The three lowest ³P° levels of C⁴⁺, with all forces screened at κ = 0.08

Two electrons move in continuous space around a fixed nucleus of charge 6. In atomic units,
H = p₁²/2 + p₂²/2 − 6exp(−0.08r₁)/r₁ − 6exp(−0.08r₂)/r₂ + exp(−0.08r₁₂)/r₁₂.
The ³P° sector has L = 1, odd parity and antisymmetry in the positions of 1 and 2. Its continuum starts at E∞, the screened 1s energy of C⁵⁺. Enclose its lowest levels E₁ ≤ E₂ ≤ E₃, relative to the binding energies Bₖ = E∞ − Eₖ, taking the bound on E₄ from a homotopy.

Bounds and the final ranges are rounded outwards (lower ends down, upper ends up), but Ritz values along the path to the nearest. Gaps, shortfalls and margins come from the printed numbers, unless stated otherwise.

The start. Dropping exp(−0.08r₁₂)/r₁₂ leaves H(0), two electrons in −6exp(−0.08r)/r. Counting nodes in interval arithmetic gives −17.52475810 ≤ E∞ ≤ −17.52475809. Every other orbital lies above −4.1, and twice that exceeds E∞, so below E∞ one electron stays in 1s. Screening raises a level by between 0 and 0.48:
orbital | Coulomb | screened ≥ | Coulomb + 0.48
2p | −4.50000 | −4.03561 | −4.02000
3p | −2.00000 | −1.55776 | −1.52000
4p | −1.12500 | −0.71154 | −0.64500
5p | −0.72000 | −0.34044 | −0.24000
6p | −0.50000 | −0.15805 | −0.02000
7p | −0.36735 | −0.06533 | 0.11265
Adding E∞, the lowest ³P° levels of H(0) are at least −21.5604 (1s2p), −19.0826 (1s3p), −18.2363 (1s4p), −17.8652 (1s5p), −17.6829 (1s6p) and −17.5901 (1s7p).

The homotopy. H(t) = H(0) + t exp(−0.08r₁₂)/r₁₂ increases with t, so a lower bound on a level holds for all later t. Each step picks a t at which level j is still under the known bound ρ on level j + 1, and bounds level j by Temple's inequality, Eⱼ ≥ ⟨H⟩ − σ²/(ρ − ⟨H⟩), for a function of 138 terms with variance σ². It starts from H(0)'s level 6, and rounds each bound down:
t | known | ⟨H(t)⟩ | σ² | new
1 | E₆ ≥ −17.5901 | −17.60791 | 5.65e-6 | E₅ ≥ −17.6083
1 | E₅ ≥ −17.6083 | −17.72477 | 3.42e-4 | E₄ ≥ −17.7278
So the index falls from 6 to 4, and that level's Ritz value at t = 1 is −17.7276.

The lowest Ritz values along the path, in the homotopy's space of 138 terms:
t | E₁ | E₂ | E₃ | E₄ | E₅
0 | −21.5604 | −19.0825 | −18.2363 | −17.8652 | −17.6828
0.25 | −21.2462 | −18.9484 | −18.1679 | −17.8276 | −17.6618
0.5 | −20.9414 | −18.8195 | −18.1027 | −17.7921 | −17.6424
0.75 | −20.6463 | −18.6961 | −18.0407 | −17.7588 | −17.6244
1 | −20.3613 | −18.5780 | −17.9821 | −17.7276 | −17.6079

Temple and Lehmann. Take the bound on E₄ as ρ = −17.7278. No level lies between E₃ and ρ, so (H − E₃)(H + 17.7278) ≥ 0. Any ψ with ⟨H⟩ < −17.7278 and variance σ² then gives E₃ ≥ ⟨H⟩ − σ²/(−17.7278 − ⟨H⟩). Temple's bound uses the third Rayleigh–Ritz function, and Lehmann's the function that maximizes the right-hand side, among
ψ = [w₂P(Ω) + w₁P(Ω − 2)] exp(−6r₁ − 1.6r₂) + w₂P(Ω − 2) exp(−9r₁ − 9r₂) − (1 ↔ 2),
where wⱼ = xⱼ + iyⱼ, and each P(n) is any polynomial of degree n in r₁, r₂, r₁₂ (absent for n < 0). The table gives the Ritz upper bound, that function's variance, the two lower bounds, and the gap from Lehmann to Ritz.
Ω | terms | Ritz | σ² | Temple | Lehmann | gap/B₃ | seconds
1 | 4 | −1.27 | 149 | – | – | – | 0.02
2 | 12 | −17.81995 | 0.763 | −26.1 | −18.62 | 1.7 | 0.09
3 | 28 | −17.96325 | 0.1896 | −18.77 | −18.052 | 0.19 | 0.2
4 | 55 | −17.98018 | 0.0291 | −18.10 | −17.9868 | 0.014 | 0.3
5 | 96 | −17.98190 | 0.00370 | −17.997 | −17.98266 | 0.0017 | 0.9
6 | 154 | −17.982052 | 3.57e-4 | −17.9835 | −17.982123 | 1.6e-4 | 2
Up to Ω = 1 the Ritz value exceeds −17.7278, so no lower bound is given. Interval arithmetic certifies −17.982123 ≤ E₃ ≤ −17.982052, and the upper bound gives the scale B₃ ≈ 0.4573.

A certificate of 10 terms:
ψ = (1 − 0.864r₂ + 0.0465r₁₂ − 0.284r₂² − 0.0261r₁₂² + 0.168r₂³ + 0.0065r₂r₁₂²) w₂ exp(−6r₁ − 1.6r₂) + (−0.0333 + 0.0213r₂) w₁ exp(−6r₁ − 1.6r₂) + (0.611r₁₂) w₂ exp(−9r₁ − 9r₂) − (1 ↔ 2)
has ⟨H⟩ ≈ −17.9526 and σ² ≈ 0.0259. Subtracting 0.0259/0.2248 gives E₃ ≥ −18.068, which is 0.19 B₃ short of the upper bound. Refitting without each term in turn, with unrounded coefficients, multiplies the shortfall by 4.2, 2.3, 1.2, 1.8, 1.2, 7.2, 1.2, 1.5, 1.3, 1.4.

What mattered for E₃. With the space at Ω = 5 restricted in one way at a time, the unrounded bounds lie this far from the unrounded Ritz value at Ω = 6, in units of B₃:
restriction | terms | Ritz above | Lehmann below
full space | 96 | 3.3e-4 | 0.0013
without exp(−9r₁ − 9r₂) | 76 | 6.2e-4 | 0.0083
no r₁₂ in P | 41 | 6.8e-4 | 0.057
even powers of r₁₂ in P | 60 | 4.1e-4 | 0.033
P linear in r₁₂ | 68 | 3.3e-4 | 0.0040
P quadratic in r₁₂ | 84 | 3.3e-4 | 0.0015
only the factor w₂ | 76 | 3.6e-4 | 0.0019

Level 2. The lower bound on E₃, rounded down, now serves as ρ = −17.983, with
ψ = [w₂P(Ω) + w₁P(Ω − 2)] exp(−6r₁ − 2.2r₂) + w₂P(Ω − 2) exp(−9r₁ − 9r₂) − (1 ↔ 2).
Ω | terms | Ritz | σ² | Temple | Lehmann | gap/B₂ | seconds
1 | 4 | −18.34 | 0.754 | −20.5 | −20.3 | 1.9 | 0.02
2 | 12 | −18.556 | 0.257 | −19.01 | −18.647 | 0.086 | 0.09
3 | 28 | −18.5766 | 0.0285 | −18.625 | −18.5825 | 0.0056 | 0.2
4 | 55 | −18.57794 | 0.00285 | −18.5828 | −18.57880 | 8.2e-4 | 0.3
5 | 96 | −18.578019 | 1.93e-4 | −18.57835 | −18.578109 | 8.5e-5 | 0.8
6 | 154 | −18.5780227 | 1.34e-5 | −18.578046 | −18.5780327 | 9.5e-6 | 3
At Ω = 2, by the unrounded values, Lehmann gives up about 0.014 in ⟨H⟩ to cut σ² from 0.257 to 0.0584. So −18.5780327 ≤ E₂ ≤ −18.5780227, and the upper bound gives the scale B₂ ≈ 1.053.

A certificate of 9 terms:
ψ = (1 − 0.66r₂ + 0.077r₁₂ − 0.14r₁r₂ + 0.14r₁r₁₂ − 0.026r₁₂² − 0.19r₂³ + 0.099r₁r₂² − 0.099r₁r₂r₁₂) w₂ exp(−6r₁ − 2.2r₂) − (1 ↔ 2)
has ⟨H⟩ ≈ −18.5739 and σ² ≈ 0.0137. Subtracting 0.0137/0.5909 gives E₂ ≥ −18.598, which is 0.019 B₂ short of the upper bound. Refitted without each term in turn, the shortfall grows by factors of 30, 11, 2.0, 1.3, 1.3, 1.7, 63, 1.3, 1.3.

Uncertified moments of three trial functions for E₂, where a cusp is the mean logarithmic slope of ψ at contact:
function | Ritz, Ω = 2 | Lehmann, Ω = 2 | Ritz, Ω = 6
⟨r₁⟩ = ⟨r₂⟩ | 1.250 | 1.191 | 1.363
⟨r₁₂⟩ | 2.272 | 2.157 | 2.497
⟨1/r₁₂⟩ | 0.5802 | 0.6310 | 0.5338
cusp in r₁ (Kato's value: −6) | −6.016 | −6.000 | −6.000

Level 1. The lower bound on E₂, rounded down, now serves as ρ = −18.58, with
ψ = [w₂P(Ω) + w₁P(Ω − 2)] exp(−6r₁ − 4.2r₂) + w₂P(Ω − 2) exp(−9r₁ − 9r₂) − (1 ↔ 2).
Ω | terms | Ritz | σ² | Temple | Lehmann | gap/B₁ | seconds
0 | 1 | −19.17 | 12.2 | −40 | −40 | 7.3 | 0.01
1 | 4 | −20.18 | 2.42 | −21.7 | −20.78 | 0.21 | 0.02
2 | 12 | −20.341 | 0.750 | −20.77 | −20.385 | 0.016 | 0.08
3 | 28 | −20.3597 | 0.0972 | −20.415 | −20.3629 | 0.0011 | 0.1
4 | 55 | −20.36119 | 0.00799 | −20.3657 | −20.36140 | 7.4e-5 | 0.3
5 | 96 | −20.361284 | 5.67e-4 | −20.36161 | −20.361302 | 6.3e-6 | 0.8
6 | 154 | −20.3612887 | 3.11e-5 | −20.361307 | −20.3612904 | 6.0e-7 | 2
At Ω = 2, by the unrounded values, Lehmann gives up about 0.028 in ⟨H⟩ to cut σ² from 0.750 to 0.124. So −20.3612904 ≤ E₁ ≤ −20.3612887, and the upper bound gives the scale B₁ ≈ 2.837.

A certificate of 8 terms:
ψ = (1 + 1.9r₂ + 0.27r₁₂ − 0.38r₁r₂ + 0.4r₁r₁₂ + 1.9r₂³) w₂ exp(−6r₁ − 4.2r₂) + (−0.068 + 0.15r₁₂) w₁ exp(−6r₁ − 4.2r₂) − (1 ↔ 2)
has ⟨H⟩ ≈ −20.3527 and σ² ≈ 0.0333. Subtracting 0.0333/1.7727 gives E₁ ≥ −20.372, which is 0.0038 B₁ short of the upper bound. Refitted without each term in turn, the shortfall grows by factors of 32, 27, 3.5, 1.6, 1.6, 30, 1.3, 1.4.

Where the slack in E₁ is. By quadrature, each range of the larger distance holds these shares of the Ritz function's probability and variance:
max(r₁, r₂) | probability at Ω = 5 | σ² at Ω = 2 | σ² at Ω = 5
below 0.08 | < 0.1% | 6.3% | 24.6%
0.08 to 0.3 | 1.5% | 54.7% | 33.3%
0.3 to 1 | 57.5% | 26.4% | 17.7%
1 to 3 | 40.9% | 12.6% | 21.6%
above 3 | 0.1% | < 0.1% | 2.8%

What the starting level buys:
start at t = 0 | steps in t | E₄ ≥ | margin over E₃'s upper bound, in B₃
E₄ ≥ −17.8652 | none | −17.8652 | 0.26
E₅ ≥ −17.6829 | 1 | −17.7279 | 0.56
E₆ ≥ −17.5901 | 1, 1 | −17.7278 | 0.56

What follows. One unit of energy is about 27.211 eV, and the approximate values come from the lower ends. The last 2 columns show how far each lower bound falls short of the best upper one, divided by that level's scale.
k | Bₖ | ≈ Bₖ in eV | H(0) | Lehmann
1 | 2.8365306 to 2.8365324 | 77.2 | 0.42 | 6.0e-7
2 | 1.0532646 to 1.0532747 | 28.7 | 0.48 | 9.5e-6
3 | 0.457293 to 0.457365 | 12.4 | 0.56 | 1.6e-4
The fourth ³P° level is bound by at most 0.21.